Anticommutation bounds for the Kitaev model in a field on a 16-site fragment of the honeycomb lattice

With Pauli matrices X, Y, Z on 16 sites, H is the sum of
−XᵢXⱼ on i–j = 3–4, 6–9, 8–10, 11–12, 13–14, 15–16
−YᵢYⱼ on i–j = 1–4, 3–5, 6–7, 8–9, 11–14
−ZᵢZⱼ on i–j = 1–2, 4–6, 5–8, 9–11, 10–13, 14–15
−2Zᵢ on every site
Bound its lowest eigenvalue E₀.

Bounds, including those on the stars' eigenvalues, are rounded outwards (lower ones down, upper ones up). Percentages come from the printed bounds.

The 33 terms alone give E₀ ≥ −17×1 − 16×2 = −49. If strings P anticommute in pairs, (Σ cP)² = Σ c². Split H into such groups, and add up their minima:
  −X₃X₄ − Y₁Y₄ − 2Z₄ ≥ −√6
  −X₆X₉ − Y₆Y₇ − 2Z₆ ≥ −√6
  −X₈X₁₀ − Y₈Y₉ − 2Z₈ ≥ −√6
  −X₁₁X₁₂ − Y₁₁Y₁₄ − 2Z₁₁ ≥ −√6
  −X₁₃X₁₄ − 2Z₁₃ ≥ −√5
  −X₁₅X₁₆ − 2Z₁₅ ≥ −√5
  −Y₃Y₅ − 2Z₅ ≥ −√5
  the 15 terms left, one by one, ≥ −24
So E₀ ≥ −4×√6 − 3×√5 − 6×1 − 9×2 ≥ −40.507.

Halving some terms between two groups does better:
  −0.5X₃X₄ − 0.5Y₁Y₄ − 2Z₄ ≥ −√4.5
  −0.5X₃X₄ − 0.5Y₃Y₅ − 2Z₃ ≥ −√4.5
  −0.5X₆X₉ − 0.5Y₆Y₇ − 2Z₆ ≥ −√4.5
  −0.5X₆X₉ − 0.5Y₈Y₉ − 2Z₉ ≥ −√4.5
  −0.5X₈X₁₀ − 0.5Y₈Y₉ − 2Z₈ ≥ −√4.5
  −0.5X₈X₁₀ − 2Z₁₀ ≥ −√4.25
  −0.5X₁₁X₁₂ − 0.5Y₁₁Y₁₄ − 2Z₁₁ ≥ −√4.5
  −0.5X₁₁X₁₂ − 2Z₁₂ ≥ −√4.25
  −0.5X₁₃X₁₄ − 0.5Y₁₁Y₁₄ − 2Z₁₄ ≥ −√4.5
  −0.5X₁₃X₁₄ − 2Z₁₃ ≥ −√4.25
  −0.5X₁₅X₁₆ − 2Z₁₅ ≥ −√4.25
  −0.5X₁₅X₁₆ − 2Z₁₆ ≥ −√4.25
  −0.5Y₁Y₄ − 2Z₁ ≥ −√4.25
  −0.5Y₃Y₅ − 2Z₅ ≥ −√4.25
  −0.5Y₆Y₇ − 2Z₇ ≥ −√4.25
  the 7 terms left, one by one, ≥ −8
So E₀ ≥ −7×√4.5 − 8×√4.25 − 6×1 − 2 ≥ −39.342.

Or split H into stars, each with the field on a site and half of each of its bonds. Their lowest eigenvalues are at least −2.55 for {1,5,10,13,15}, −2.5 for {2}, −2.122 for {3}, −2.599 for {4,6,8,9,11,14} and −2.062 for {7,12,16}, so E₀ ≥ −39.152.

From above, take a stabilizer state with Z₁ = Z₂ = Z₃ = Z₄ = Z₅ = Z₆ = Z₇ = Z₈ = Z₉ = Z₁₀ = Z₁₁ = Z₁₂ = Z₁₃ = Z₁₄ = Z₁₅ = Z₁₆ = +1. Then Z₁Z₂ = Z₁·Z₂ = +1, Z₄Z₆ = Z₄·Z₆ = +1, Z₅Z₈ = Z₅·Z₈ = +1, Z₉Z₁₁ = Z₉·Z₁₁ = +1, Z₁₀Z₁₃ = Z₁₀·Z₁₃ = +1 and Z₁₄Z₁₅ = Z₁₄·Z₁₅ = +1. The other 11 terms average 0, as each anticommutes with one of these (X₃X₄ with Z₃, X₆X₉ with Z₆, X₈X₁₀ with Z₈, X₁₁X₁₂ with Z₁₁, X₁₃X₁₄ with Z₁₃, X₁₅X₁₆ with Z₁₅, Y₁Y₄ with Z₁, Y₃Y₅ with Z₃, …). So E₀ ≤ −16×2 − 6×1 = −38.

A Lanczos vector on 65,536 states certifies E₀ ≤ −38.98600. Relative to that upper bound, the groups are 0.91% off, the stars 0.43% and the stabilizer state 2.5%. A moment bound minimizes ⟨H⟩ requiring only ⟨O†O⟩ ≥ 0, for O in the span of 1 and:
  the 48 single Paulis (182 moments after symmetry): E₀ ≥ −39.331, 0.88% off
  the 33 terms, knowing only which anticommute (Lovász): E₀ ≥ −39.118, 0.34% off
  the terms, with their true products (497 moments, 0.1 s): E₀ ≥ −39.011, 0.064% off
  + all strings on a site or bond (1732 moments, 2 s): E₀ ≥ −38.9863, <0.001% off
  + products of touching terms (2301 moments, 4 s): E₀ ≥ −38.9861, <0.001% off

Uncertified means of each type of term:
term | Lovász | last relaxation | a ground state
XX | 0.203 | 0.178 | 0.178
YY | 0.196 | 0.175 | 0.175
ZZ | 0.971 | 0.958 | 0.958
Z | 0.972 | 0.978 | 0.978